Building a superpotential for a sum of two powers, one function at a time

In the continuum in three dimensions, H = −∇² + V(r) (ħ = 1, mass ½), with V(r) = r − 15/√r. Bound the lowest level E with ℓ = 0 and with ℓ = 1 by factorizing H. Errors are relative to the kinetic energy.

Bounds are rounded outwards (lower ones down, upper ones up). Errors come from the printed numbers, unless stated otherwise.

For ℓ = 0 and any φ(r), let A = d/dr − 1/r + φ. On reduced radial functions H = A†A + L, where L = V + φ′ + 2φ/r − φ², so E ≥ inf L (Barta), as A†A ≥ 0. If the solution of Au = 0 has a finite norm and energy, it gives the upper bound ⟨L⟩. Maximizing inf L is a convex problem. Of 33 candidate terms, each step adds the one that does best and can be rounded and proved in interval arithmetic, with near ties going to the shorter formula. A few of the others, picked by rank, are compared with it, using unrounded and uncertified optima. The tables give each step's bounds, L at a few radii, and the time to round and prove the lower bound. Errors are measured from the middle of the node count's interval.

1. Alone, a constant leaves an error of 25%. Using 1/(2 + r) instead would make it 1.7 times as large, and using e^(−0.5r) instead would make it 1.8 times as large. With φ = 2.5, L = 5/r − 15/√r − 6.25 + r ≥ −17.08, tightest at r ≈ 0.41. Here u = r exp(−2.5r).
2. Adding 1/(0.5 + r) removes 94% of the error. That gain would be 95% as large with e^(−2r), 50% with √r and under 1% with 1/r. With φ = 3.6 − 1.215/(0.5 + r), L = 7.2/r − 15/√r − 12.96 + r − 2.43/(r(0.5 + r)) + 8.748/(0.5 + r) − 0.261225/(0.5 + r)² ≥ −15.695, tightest at r ≈ 0.20 and 0.79. Here u = r (0.5 + r)^(1.215) exp(−3.6r).
3. Adding r/(0.04 + r²) removes 68% of the error. That gain would be 73% as large with e^(−2r), 6.1% with 1/r^(1/4) and under 1% with 1/r. With φ = 3.637 − 1.38/(0.5 + r) + 0.063r/(0.04 + r²), L = 7.274/r − 15/√r − 13.227769 + r − 2.76/(r(0.5 + r)) + 10.03812/(0.5 + r) + 0.189/(0.04 + r²) − 0.458262r/(0.04 + r²) − 0.5244/(0.5 + r)² + 0.17388r/((0.5 + r)(0.04 + r²)) − 0.129969r²/(0.04 + r²)² ≥ −15.634, tightest at r ≈ 0.28 and 0.73.
4. Adding r/(1 + r²) removes 35% of the error. That gain would be 94% as large with r e^(−r²). With φ = 3.88 − 1.5/(0.5 + r) + 0.0553r/(0.04 + r²) − 0.266r/(1 + r²), φ′ = 6/(1 + 2r)² − 1.3825(1 + 5r)(5r − 1)/(1 + 25r²)² + 0.266(1 + r)(r − 1)/(1 + r²)² and L ≥ −15.624, tightest at r ≈ 0.32 and 0.98.

A validated node count gives −15.605178 < E < −15.605177, with a kinetic energy near 5.79.
step | lower | error | upper | error | L(0.08) | L(0.29) | L(0.54) | L(0.9) | L(2) | time
1 | −17.08 | 25% | −15.44 | 2.9% | 3.30 | −16.57 | −16.86 | −15.61 | −12.36 | 7 ms
2 | −15.695 | 1.6% | −15.6036 | 0.027% | −13.977 | −15.649 | −15.656 | −15.685 | −14.995 | 20 ms
3 | −15.634 | 0.50% | −15.60478 | 0.0069% | −15.577 | −15.634 | −15.626 | −15.622 | −14.996 | 60 ms
4 | −15.624 | 0.33% | −15.60504 | 0.0024% | −15.564 | −15.621 | −15.615 | −15.622 | −15.393 | 0.1 s

Refitting without one term multiplies the final unrounded error by 17 (a constant), 13 (1/(0.5 + r)), 3.1 (r/(0.04 + r²)) and 1.6 (r/(1 + r²)). At step 4 the dual optimum (uncertified), the lowest-energy distribution that these terms can't rule out, puts probabilities 0.033, 0.530 and 0.437 at r ≈ 0.0952, 0.336 and 0.956. Its ⟨r⟩ ≈ 0.599 and ⟨V⟩ ≈ −21.4 compare with the true 0.588 and −21.4.

For ℓ = 1, L = V + φ′ + 4φ/r − φ².

1. Alone, √(5 + r) leaves an error of 11%. Using a constant instead would make it 1.4 times as large, and using 1/(5 + r) instead would make it 2.2 times as large. With φ = 0.85√(5 + r), L = −15/√r − 3.6125 + 0.2775r + 3.4√(5 + r)/r + 0.425/√(5 + r) ≥ −9.84, tightest at r ≈ 0.97. Here u = r² exp(−17(5 + r)^(3/2)/30).
2. Adding r/√(4 + r²) removes 87% of the error. That gain would be 94% as large with r e^(−0.5r). With φ = 0.6√(5 + r) + 1.25r/√(4 + r²), L = −15/√r − 1.8 + 0.64r + 2.4√(5 + r)/r − 1.5r√(5 + r)/√(4 + r²) + 0.3/√(5 + r) + 6.25/√(4 + r²) − 1.5625r²/(4 + r²) − 1.25r²/(4 + r²)^(3/2) ≥ −9.445, tightest at r ≈ 0.79. Here u = r² exp(−0.4(5 + r)^(3/2) − 1.25√(4 + r²)).
3. Adding r e^(−2r) removes 92% of the error. That gain would be 96% as large with 1/(0.5 + r). With φ = 0.32√(5 + r) + 2.1919r/√(4 + r²) + 1.755r e^(−2r), φ′ = 0.16/√(5 + r) + 8.7676/(4 + r²)^(3/2) + 1.755(1 − 2r)e^(−2r) and L ≥ −9.3892, tightest at r ≈ 0.33, 0.87 and 2.0.

A validated node count gives −9.3845223 < E < −9.3845222, with a kinetic energy near 4.29.
step | lower | error | upper | error | L(0.3) | L(0.7) | L(1.1) | L(1.6) | L(3) | time
1 | −9.84 | 11% | −9.342 | 0.99% | −4.64 | −9.57 | −9.80 | −9.40 | −8.08 | 10 ms
2 | −9.445 | 1.4% | −9.3817 | 0.066% | −7.916 | −9.438 | −9.425 | −9.431 | −9.290 | 90 ms
3 | −9.3892 | 0.11% | −9.384511 | 0.00026% | −9.3855 | −9.3863 | −9.3862 | −9.3841 | −9.3006 | 60 ms

At step 3 the dual optimum (uncertified), the lowest-energy distribution that these terms can't rule out, puts probabilities 0.04, 0.69 and 0.27 at r ≈ 0.324, 0.894 and 2.00. Its ⟨r⟩ ≈ 1.17 and ⟨V⟩ ≈ −13.7 compare with the true 1.16 and −13.7.

These factorizations alone put the excitation energy between 6.215 and 6.240.